The saturation field of the spin-1 Heisenberg AB₂ chain with biquadratic exchange

Each cell n ∈ ℤ has spins aₙ, bₙ and cₙ of length 1 (ħ = 1), and

H = H₀ − h Sᶻ_total, with H₀ = Σₙ [aₙ·bₙ + aₙ·cₙ + bₙ·aₙ₊₁ + cₙ·aₙ₊₁ − 0.5 [(aₙ·bₙ)² + (aₙ·cₙ)² + (bₙ·aₙ₊₁)² + (cₙ·aₙ₊₁)²]].

Bracket h_sat, the least h at which the polarized state is a ground state.

Bounds and percentage ranges are rounded outwards (lower ends down, upper ends up). Excesses come from the printed numbers.

The polarized state has ⟨H₀⟩ = 4 × 1 − 4 × 0.5 × 1 = 2 per cell. A magnon (one spin lowered by a step) of momentum k costs an eigenvalue of h + T, where the Hermitian matrix T has

T_aa = −4, T_bb = −2, T_cc = −2, T_ab = 1 + e^(−ik), T_ac = 1 + e^(−ik), T_bc = 0.

With u = cos k, det(h + T) = (h − 2)(h² − 6h − 4u + 4). This is h(h − 6)(h − 2) at k = 0 and (h − 4)(h − 2)² at k = π. Over all k, the largest root in h occurs at k = 0. Below it a magnon lowers the energy, so h_sat ≥ h₁ = 6, where det(h + T) = −16(u − 1).

N magnons that change H₀ by E prove h_sat ≥ −E/N. A site named twice is lowered twice. On Bloch sums of the magnon pairs a₁a₁, a₁b₁, a₁c₁ and b₁a₂ with momentum π, H₀ changes by [[−10, 1.5, 1.5, −1.5], [1.5, −5.5, 0, 0], [1.5, 0, −5.5, 0], [−1.5, 0, 0, −5.5]], with lowest level at most −11.1869, so h_sat ≥ 5.5934, not yet above h₁. Each row below limits the span from the first magnon to the last, in sites ordered a₁, b₁, c₁, a₂, …, which cramps the larger N.

N | greatest span | states | momentum | mean span | h_sat ≥ | above h₁?
2 | 48 | 147 | 0 | 1.0 | 6.3947 | yes
3 | 24 | 972 | 0 | 8.6 | 6.2705 | yes
4 | 12 | 1290 | 0 | 7.5 | 6.3104 | yes
5 | 8 | 1134 | 0 | 6.3 | 5.9235 | no
6 | 6 | 648 | 0 | 6.0 | 5.5055 | no

The two magnons favour a₁a₁ (48%), a₁a₂ (8.5%) and a₁b₁ (6.8%), with the rest spread over other configurations.

From above, H is the sum of the translates of

K = a₁·b₁ + a₁·c₁ + b₁·a₂ + c₁·a₂ − (1/2) [(a₁·b₁)² + (a₁·c₁)² + (b₁·a₂)² + (c₁·a₂)²] − h[(1/2) (aᶻ₁ + aᶻ₂) + bᶻ₁ + cᶻ₁],

whose polarized state lies below all its states with 1, 2, 3 and 4 magnons beyond h ≈ 6.000, 6.5913, 6.087 and 5.763 respectively (no larger number needs more than the highest of these), so h_sat ≤ 6.592. Longer runs of sites, and added terms that cancel between translates, give these upper bounds:

best cluster tried of each length | equal shares | best terms added | excess over 6.3947 | time
a₁…a₂ | 6.592 | 6.592 | 3.1% | 0.09 s
a₁…b₂ | 7.796 | 6.556 | 2.5% | 0.3 s
a₁…c₂ | 9.157 | 6.522 | 2.0% | 1 s

So 6.3947 ≤ h_sat ≤ 6.522, which exceeds h₁ by 6.5 to 8.7%. The lower bound comes from the row with N = 2 and greatest span 48, and the upper from the row a₁…c₂, by separate certificates that are not printed.

With coupling g on (aₙ·bₙ)² + (aₙ·cₙ)² + (bₙ·aₙ₊₁)² + (cₙ·aₙ₊₁)², and 2, 3 and 4 magnons kept within spans of only 32, 16 and 10 sites, which can understate or hide their binding:

g | h₁ | reached at | from 2 to 4 magnons | best upper bound on a₁…c₂
−0.25 | 6 | k = 0 | not needed | 6.0001
−0.75 | 6 | k = 0 | 7.1176 (N = 2) | 7.2306
−1 | 6 | k = 0 | 7.9083 (N = 2) | 8.0001
−1.5 | 6 | k = 0 | 9.5638 (N = 2) | 9.6269
−2 | 6 | k = 0 | 11.2611 (N = 2) | 11.3081